Order of two Bloch levels at Γ in a body-centred orthorhombic lattice with space group Imm2

A particle in the infinite continuum has H = −∇² + V, with

V = −0.8 C₁ + C₂ − 0.6 C₃
C₁ = cos x cos y
C₂ = cos x cos z
C₃ = cos y sin z

The coordinates are the phases bᵢ·r of the conventional cell's reciprocal basis, so ∇² = ∂x² + 1.5∂y² + 2∂z², with energies in units of ħ²b₁²/2m. Reciprocal vectors G = (h, j, l) have integer entries with h + j + l even, and |G|² = h² + 1.5j² + 2l².

At Bloch vector k = (0, 0, 0), sector A is even under (x, y, z) → (−x, y, z), and odd under (x, −y, z). Sector B is odd under (−x, y, z) and (−x, −y, z). Bound their lowest levels, E_A and E_B, and Δ = E_B − E_A.

Bounds are rounded outwards (lower ones down, upper ones up). Percentages, and bounds on Δ for this V, come from the printed numbers.

Term by term V ≥ −(0.8×1 + 1×1 + 0.6×1) = −2.4, and subdividing the cell proves V ≥ v = −1.97.

Sector A has symmetrized waves of kinetic energy 2.5, 3.5, 3.5, …, of which nine are needed.

function | kinetic energy t | mean square
f₁ = cos x sin y | 2.5 | 1/4
f₂ = sin y cos z | 3.5 | 1/4
f₃ = sin 2y | 6 | 1/2
f₄ = cos 2x sin y cos z | 7.5 | 1/8
f₅ = cos x sin 2y sin z | 9 | 1/8
f₆ = cos x sin 2y cos z | 9 | 1/8
f₇ = cos 2x sin 2y | 10 | 1/4
f₈ = cos x sin y cos 2z | 10.5 | 1/8
f₉ = sin 2y sin 2z | 14 | 1/4

C₁f₁ = (1/4) f₃ + (1/4) f₇
C₂f₁ = (1/2) f₂ + (1/2) f₄
C₃f₁ = (1/2) f₅
Vf₁ = 0.5 f₂ − 0.2 f₃ + 0.5 f₄ − 0.3 f₅ − 0.2 f₇
C₁f₂ = (1/2) f₆
C₂f₂ = (1/2) f₁ + (1/2) f₈
C₃f₂ = (1/4) f₉
Vf₂ = 0.5 f₁ − 0.4 f₆ + 0.5 f₈ − 0.15 f₉

So f₁ has energy θ = 2.5, and squared couplings (after normalization) w₂ = 0.5² = 0.25, w₃ = 0.2²×2 = 0.08, w₄ = 0.5²/2 = 0.125, w₅ = 0.3²/2 = 0.045 and w₇ = 0.2² = 0.04. Orthogonal to f₁ and f₂, H ≥ t + v ≥ 3.5 − 1.97 = 1.53. So E = 1.52 is a lower bound if the Schur complement of H − E on f₁ and f₂ is nonnegative. Each other function lowers that by at most the product of its couplings over t + v − E, which leaves 1/4 × [[a, b], [b, c]], with
a = 0.98 − 0.08/2.51 − 0.125/4.01 − 0.045/5.51 − 0.04/6.51 ≥ 0.902
c = 1.98 − 0.08/5.51 − 0.125/7.01 − 0.0225/10.51 ≥ 1.945
b = 0.5
As a > 0 and ac ≥ b², E_A ≥ 1.52. From above, f₁ + u f₂ has energy (2.5 + u + 3.5 u²)/(1 + u²), and u = −0.41 gives E_A ≤ 2.30.

Sector B starts at t = 2.5, 3, 3, …, of which nine are needed.

function | t | mean square
g₁ = sin x cos y | 2.5 | 1/4
g₂ = sin x sin z | 3 | 1/4
g₃ = sin 2x | 4 | 1/2
g₄ = sin 2x cos y sin z | 7.5 | 1/8
g₅ = sin 2x cos y cos z | 7.5 | 1/8
g₆ = sin x cos 2y sin z | 9 | 1/8
g₇ = sin 2x cos 2y | 10 | 1/4
g₈ = sin x cos y cos 2z | 10.5 | 1/8
g₉ = sin 2x sin 2z | 12 | 1/4

C₁g₁ = (1/4) g₃ + (1/4) g₇
C₂g₁ = (1/2) g₅
C₃g₁ = (1/2) g₂ + (1/2) g₆
Vg₁ = −0.3 g₂ − 0.2 g₃ + 0.5 g₅ − 0.3 g₆ − 0.2 g₇
C₁g₂ = (1/2) g₄
C₂g₂ = (1/4) g₉
C₃g₂ = (1/2) g₁ − (1/2) g₈
Vg₂ = −0.3 g₁ − 0.4 g₄ + 0.3 g₈ + 0.25 g₉

Here θ = 2.5, and w₂ = 0.3² = 0.09, w₃ = 0.2²×2 = 0.08, w₅ = 0.5²/2 = 0.125, w₆ = 0.3²/2 = 0.045 and w₇ = 0.2² = 0.04. Keeping g₁ and g₂, with E = 1.02 below 3 − 1.97:
a = 1.48 − 0.08/1.01 − 0.125/4.51 − 0.045/6.01 − 0.04/7.01 ≥ 1.359
c = 1.98 − 0.08/4.51 − 0.045/7.51 − 0.0625/9.01 ≥ 1.949
b = −0.3
As a > 0 and ac ≥ b², E_B ≥ 1.02. From above, g₁ + u g₂ has energy (2.5 − 0.6 u + 3 u²)/(1 + u²), and u = 0.47 gives E_B ≤ 2.36.

So far −1.28 ≤ Δ ≤ 0.84, which leaves the order open. Now let P project on a sector's n functions of least kinetic energy, listed above or not. Ritz's upper bound ignores the rest. Schur's lower bound keeps the couplings to them, but lowers V to −1.97 among them. Aronszajn's lowers W = V + 1.97 ≥ 0 to WP(PWP)⁻¹PW, and also bounds the second level, which Temple's inequality needs.

sector | n | Ritz (upper) | Schur | Aronszajn | Temple | (upper − best lower)/splitting | time
A | 1 | 2.50 | 1.30 | 1.42 | no bound | 2941% | 5 ms
A | 3 | 2.293 | 2.202 | 2.207 | 2.037 | 234% | 5 ms
A | 8 | 2.245 | 2.234 | 2.234 | 2.190 | 30% | 6 ms
A | 19 | 2.236579 | 2.236512 | 2.236513 | 2.235779 | 0.18% | 6 ms
A | 42 | 2.23652004 | 2.23651994 | 2.23651994 | 2.23651798 | 0.00027% | 9 ms
B | 1 | 2.50 | 0.96 | 1.01 | no bound | 4058% | 5 ms
B | 3 | 2.36 | 1.78 | 1.86 | −1.39 | 1362% | 4 ms
B | 8 | 2.282 | 2.270 | 2.271 | 2.167 | 30% | 6 ms
B | 18 | 2.27335 | 2.27322 | 2.27322 | 2.27050 | 0.35% | 6 ms
B | 40 | 2.27324033 | 2.27323979 | 2.27323979 | 2.27321952 | 0.0015% | 9 ms

Hence 0.03671975 ≤ Δ ≤ 0.03672039, and A is lower. Among all the levels at this k (uncertified), E_A is band 3 and E_B is band 4.

First-order perturbation theory gives Δ = 0, missing the splitting. Second order gives 2.5 − 0.25/1 − 0.08/3.5 − 0.125/5 − 0.045/6.5 − 0.04/7.5 ≈ 2.1899 for A, which is provably too low, by about 127% of |Δ|. For B it gives 2.5 − 0.09/0.5 − 0.08/1.5 − 0.125/5 − 0.045/6.5 − 0.04/7.5 ≈ 2.2294, which is provably too low, by about 119% of |Δ|.

By Hellmann–Feynman, ⟨C⟩ is a level's slope in that term's amplitude. Every term has mean 0 in f₁ and g₁. The means in the converged states are uncertified, and the last column is proved.

term | mean in state A | in state B | Δ without the term
C₁ | 0.07 | 0.14 | [0.0680, 0.0681]
C₂ | −0.39 | −0.06 | [−0.161, −0.160]
C₃ | 0.02 | 0.37 | [0.160, 0.161]

Removing C₂ reverses the order.